Pairing of 16 active spin-½ fermions in an evenly spaced ladder of 6-fold levels: quasi-spin bounds

The model keeps seven levels at ε = 0, 1, 2, 3, 4, 5, 6 (in model units), with room for Ω = 3, 3, 3, 3, 3, 3, 3 time-reversed pairs. All 16 spin-½ fermions are paired (seniority 0). With p_j pairs in level j, and S₊ = Σ S_j₊ creating a pair in any state,
H = 2 p₂ + 4 p₃ + 6 p₄ + 8 p₅ + 10 p₆ + 12 p₇ − G S₊S₋, G = 0.3.
Bound the lowest energy E in this sector.

Bounds are rounded outwards (lower ones down, upper ones up), and the terms that go into them to the safe side. Gaps come from the printed numbers, unless stated otherwise.

The levels are quasi-spins 3/2, 3/2, 3/2, 3/2, 3/2, 3/2, 3/2, with S_j₊S_j₋ = p_j(Ω_j − p_j + 1). The Fermi sea p = (3, 3, 2, 0, 0, 0, 0) gives E ≤ 14 − 0.3·(3·1 + 3·1 + 2·2) = 11. The total quasi-spin is ≤ 21/2, so its Casimir gives S₊S₋ ≤ 8·14 = 112 and E ≥ 14 − 0.3·112 = −19.6. The state φ that attains 112 fills each level to 8/21, and has energy (8/21)·126 − 33.6 ≤ 14.40.

Pair vibrations (RPA). Close the lowest three levels, with nine pairs and energy 18. Let b = S_j₋/√Ω_j above and S_j₊/√Ω_j below. Then b†b is at most the number of excitations and [b, b†] ≤ 1, so Bogoliubov's sum of squares for true bosons, if stable, still bounds H from below. Give the bosons the coupling 0.1, and bound the other 0.2 of G by the Casimir. The modes solve
3/z + 3/(z − 2) + 3/(z − 4) + 3/(6 − z) + 3/(8 − z) + 3/(10 − z) + 3/(12 − z) = 1/0.1.
At z = 4.76 the left side is at most 0.6303 + 1.0870 + 3.9474 + 2.4194 + 0.9260 + 0.5726 + 0.4144 < 1/0.1, so this chemical potential is stable, and the roots below that are ≤ 0.272, 2.354 and 4.76. Their shifts from the closed levels give the zero-point energy, and the missing pair counts at the chemical potential, so E ≥ 18 − 4.76 − (0.272 − 0) − (2.354 − 2) − (4.76 − 4) − 0.2·112 ≥ −10.55.

Cauchy–Schwarz. With weights w = 0.17, 0.19, 0.15, 0.15, 0.14, 0.11, 0.09 of sum 1, S₊S₋ ≤ Σ S_j₊S_j₋/w_j, so H ≥ Σ f_j(p_j) with convex f_j:
f₁ = −(0.3/0.17) p(4 − p), increments −5.29, −1.76, 1.76
f₂ = 2 p − (0.3/0.19) p(4 − p), increments −2.74, 0.42, 3.58
f₃ = 4 p − (0.3/0.15) p(4 − p), increments −2.00, 2.00, 6.00
f₄ = 6 p − (0.3/0.15) p(4 − p), increments 0, 4.00, 8.00
f₅ = 8 p − (0.3/0.14) p(4 − p), increments 1.57, 5.86, 10.14
f₆ = 10 p − (0.3/0.11) p(4 − p), increments 1.82, 7.27, 12.73
f₇ = 12 p − (0.3/0.09) p(4 − p), increments 2.00, 8.67, 15.33
The 8 smallest increments end at 1.76 (next: 1.82) and give p = (3, 2, 1, 1, 1, 0, 0), so E ≥ −5.295 − 2.316 − 2 + 0 + 1.571 + 0 + 0 ≥ −8.04.

Two-level pieces. Write H as a sum of six pieces, each with one step of the spectrum and a share of G, so that E is at least the sum of their minima. With q pairs above level k, a piece is tridiagonal in q, for two quasi-spins that Perron–Frobenius makes maximal.
k | piece | quasi-spins | q | lowest ≥
1 | 2 q − 0.024 S₊S₋ | 3/2, 9 | 5 to 8 | 8.173
2 | 2 q − 0.081 S₊S₋ | 3, 15/2 | 2 to 8 | −0.293
3 | 2 q − 0.084 S₊S₋ | 9/2, 6 | 0 to 8 | −3.230
4 | 2 q − 0.072 S₊S₋ | 6, 9/2 | 0 to 8 | −4.199
5 | 2 q − 0.036 S₊S₋ | 15/2, 3 | 0 to 6 | −2.570
6 | 2 q − 0.003 S₊S₋ | 9, 3/2 | 0 to 3 | −0.266
Piece 1 has diagonal (8.248, 10.032, 11.912, 13.888) and off-diagonal −0.024·(√234, √336, √264). Shifted by −8.173, its pivots are 0.0750, 0.0619, 0.611, 5.5 > 0.
Piece 2 has diagonal (1.246, 2.031, 3.14, 4.573, 6.33, 8.411, 10.816) and off-diagonal −0.081·(√234, √480, √660, √720, √630, √384). Shifted by 0.293, its pivots are 1.54, 1.33, 1.06, 0.776, 0.535, 0.980, 8.5 > 0.
Piece 6 has diagonal (−0.264, 1.739, 3.754, 5.781) and off-diagonal −0.003·(√264, √336, √234). Shifted by 0.266, its pivots are 0.00200, 0.817, 4.02, 6.0 > 0.
Summing all six, E ≥ −2.39.

Barta. No off-diagonal element of H is positive, so E is at least the least local energy Hψ/ψ of any ψ > 0. With the amplitude Π x_j^p_j on each placement of the 8 pairs, Hψ/ψ = Σ 2ε_j p_j − G[8 + (Σ p_j/x_j)(Σ (Ω_j − p_j) x_j)]. For x = 1, 0.946, 0.626, 0.411, 0.341, 0.284, 0.241, the five lowest of the 1,554 fillings p and the highest are
(0, 0, 0, 3, 3, 2, 0): 62 − 0.3·(8 + 23.14·8.723) ≥ −0.96
(3, 0, 2, 3, 0, 0, 0): 26 − 0.3·(8 + 13.495·6.062) ≥ −0.95
(0, 0, 0, 2, 0, 3, 3): 78 − 0.3·(8 + 27.878·9.15) ≥ −0.93
(3, 3, 2, 0, 0, 0, 0): 14 − 0.3·(8 + 9.367·4.457) ≥ −0.93
(0, 0, 0, 3, 0, 2, 3): 74 − 0.3·(8 + 26.79·9.023) ≥ −0.92
(0, 3, 2, 0, 0, 0, 3): 50 − 0.3·(8 + 18.8143·6.734) ≥ 9.59
So E ≥ −0.96.

The projected BCS state (S₁₊ + 0.72 S₂₊ + 0.49 S₃₊ + 0.33 S₄₊ + 0.24 S₅₊ + 0.18 S₆₊ + 0.15 S₇₊)⁸|0⟩/8! has a squared norm of about 0.908, the t⁸ coefficient of (1 + t)³ (1 + 0.5184 t)³ (1 + 0.2401 t)³ (1 + 0.1089 t)³ (1 + 0.0576 t)³ (1 + 0.0324 t)³ (1 + 0.0225 t)³. It has ⟨p⟩ ≈ 2.46, 2.08, 1.49, 0.891, 0.533, 0.319, 0.228 and, from unrounded values, Σ 2ε_j⟨p_j⟩ ≤ 25.665 and ⟨S₊S₋⟩ ≥ 78.0045, so E ≤ 25.665 − 0.3·78.0045 ≤ 2.264. Barta's least and greatest local energies Hψ/ψ for a converged ψ > 0 (1,554 components, 50 ms) give 2.228 ≤ E ≤ 2.229, with ⟨p⟩ ≈ 2.46, 2.09, 1.50, 0.889, 0.520, 0.324, 0.217. That upper bound is a gain of 8.771 on the sea, of which this projected state misses 0.40%.

The column G = 0.3 gives the gap from each lower bound above to 2.229, as a share of that gain. The other two use their own gains, and retuned, unrounded bounds.
method | G = 0.075 | G = 0.3 | G = 1.2 | time
Casimir | 3214% | 249% | 34% | <1 ms
bosons | 111% | 146% | 24% | 0.2 s
Cauchy–Schwarz | 811% | 117% | 57% | 60 ms
two-level pieces | 514% | 53% | 2.4% | 0.2 s
Barta | 330% | 36% | 1.5% | 70 ms